Ground state of a quantum tree with five Dirichlet ends

The wires are AB, CF, GI, GJ of length 1; DG, IK, IL, AO, AO, BO, EO of length 2; BC, CD, CE, EH, DO of length 3. On each, the Hamiltonian is −d²/dx². At an end marked O, ψ = 0. At the vertices A to L, ψ is continuous and its outgoing slopes add up to zero. Bound the lowest level λ₁.

Bounds are rounded outwards (lower ones down, upper ones up), and the tabulated energies are rounded up. Gaps come from the printed bounds.

The total length is 33, and cutting CF, DG, EH, GI, GJ, IK or IL would isolate a part from O, so rearrangement onto an interval with one free end gives λ₁ ≥ π²/4356 ≥ 0.00226.

The torsion function w solves −w″ = 1. Its vertex values, named after the vertices, obey Σ(own − neighbour's)/ℓ = Σℓ/2, summed over a vertex's wires, of lengths ℓ:

4A − 2B = 5
−6A + 11B − 2C = 18
−B + 6C − D − E − 3F = 15
−2C + 7D − 3G = 24
−2C + 7E − 2H = 24
−2C + 2F = 1
−D + 5G − 2I − 2J = 4
−2E + 2H = 9
−2G + 4I − K − L = 5
−2G + 2J = 1
−I + K = 2
−I + L = 2

So (A, B, C, D, E, F, G, H, I, J, K, L) = (3395, 5310, 13692, 16614, 9384, 13988, 24902, 12048, 27566, 25198, 28750, 28750)/592.

wire | ℓ | w, with x from the first end | maximum | ∫w | ∫w²
AB | 1 | 3395/592 + 2211x/592 − x²/2 | 8.970 at B | 7.44 | 56.2
BC | 3 | 2655/296 + 1841x/296 − x²/2 | 23.13 at C | 50.40 | 897.1
CD | 3 | 3423/148 + 931x/296 − x²/2 | 28.06 at D | 79.04 | 2088.8
CE | 3 | 3423/148 − 137x/148 − x²/2 | 23.13 at C | 60.72 | 1242.5
CF | 1 | 3423/148 + x − x²/2 | 23.63 at F | 23.46 | 550.5
DG | 2 | 8307/296 + 8x − x²/2 | 42.06 at G | 70.80 | 2538.7
EH | 3 | 1173/74 + 3x − x²/2 | 753/37 at H | 56.55 | 1071.5
GI | 1 | 12451/296 + 5x − x²/2 | 46.56 at I | 44.40 | 1972.8
GJ | 1 | 12451/296 + x − x²/2 | 42.56 at J | 42.40 | 1797.6
IK | 2 | 13783/296 + 2x − x²/2 | 48.56 at K | 95.80 | 4589.1
IL | 2 | 13783/296 + 2x − x²/2 | 48.56 at L | 95.80 | 4589.1
AO | 2 | 3395/592 − 2211x/1184 − x²/2 | 5.735 at A | 6.40 | 26.0
AO | 2 | 3395/592 − 2211x/1184 − x²/2 | 5.735 at A | 6.40 | 26.0
BO | 2 | 2655/296 − 2063x/592 − x²/2 | 8.970 at B | 9.64 | 59.9
DO | 3 | 8307/296 − 2325x/296 − x²/2 | 28.06 at D | 44.35 | 852.8
EO | 2 | 1173/74 − 1025x/148 − x²/2 | 15.85 at E | 16.52 | 178.3

For a positive function, the least value of −w″/w is a lower bound (Barta), so λ₁ ≥ 1/max w ≥ 0.02059. As a trial state, w gives λ₁ ≤ ∫w/∫w² ≈ 710.1/22537, at most 0.03151.

Grounding one more vertex (ψ = 0 there) gives a lowest level of at most λ₂. The new torsion function peaks at 47.75 for A, 325/7 for B, 37 for C, 41/2 for D, 1081/24 for E, 41.26 for F, 16.86 for G, 47.08 for H, 190/11 for I, 17.54 for J, 18.07 for K and 18.07 for L. With G grounded it has A = 10735/2312, B = 7845/1156, C = 16641/1156, D = 4359/578, E = 7143/578, F = 17219/1156, H = 4872/289, I = 9/2, J = 1/2, K = 13/2, L = 13/2 and peaks at H, so Barta gives λ₂ ≥ 0.0593.

The energy of w is 710.1/22537 ≈ 0.031508, and its variance is 33/22537 − 0.031508² ≈ 0.0004715. Temple's bound is 0.031508 − 0.0004715/(0.0593 − 0.031508), so λ₁ ≥ 0.01454, no better than Barta's 0.02059. Each further step solves −v″ = w and replaces w by v. The table gives its energy and variance, and Temple's bound both with λ₂ ≥ 0.0593 and with λ₂ ≥ 0.0845, which an exact count of levels proves.

step | upper | variance | lower, with 0.0593 | with 0.0845 | smaller gap/upper | time so far
1 | 0.03151 | 0.0004715 | 0.01454 | 0.02261 | 28% | <1 ms
2 | 0.028258 | 2.11×10⁻⁵ | 0.02757 | 0.02788 | 1.3% | 3 ms
3 | 0.027937 | 2.21×10⁻⁶ | 0.027866 | 0.027897 | 0.14% | 6 ms
4 | 0.0279022 | 2.4×10⁻⁷ | 0.0278945 | 0.0278979 | 0.015% | 8 ms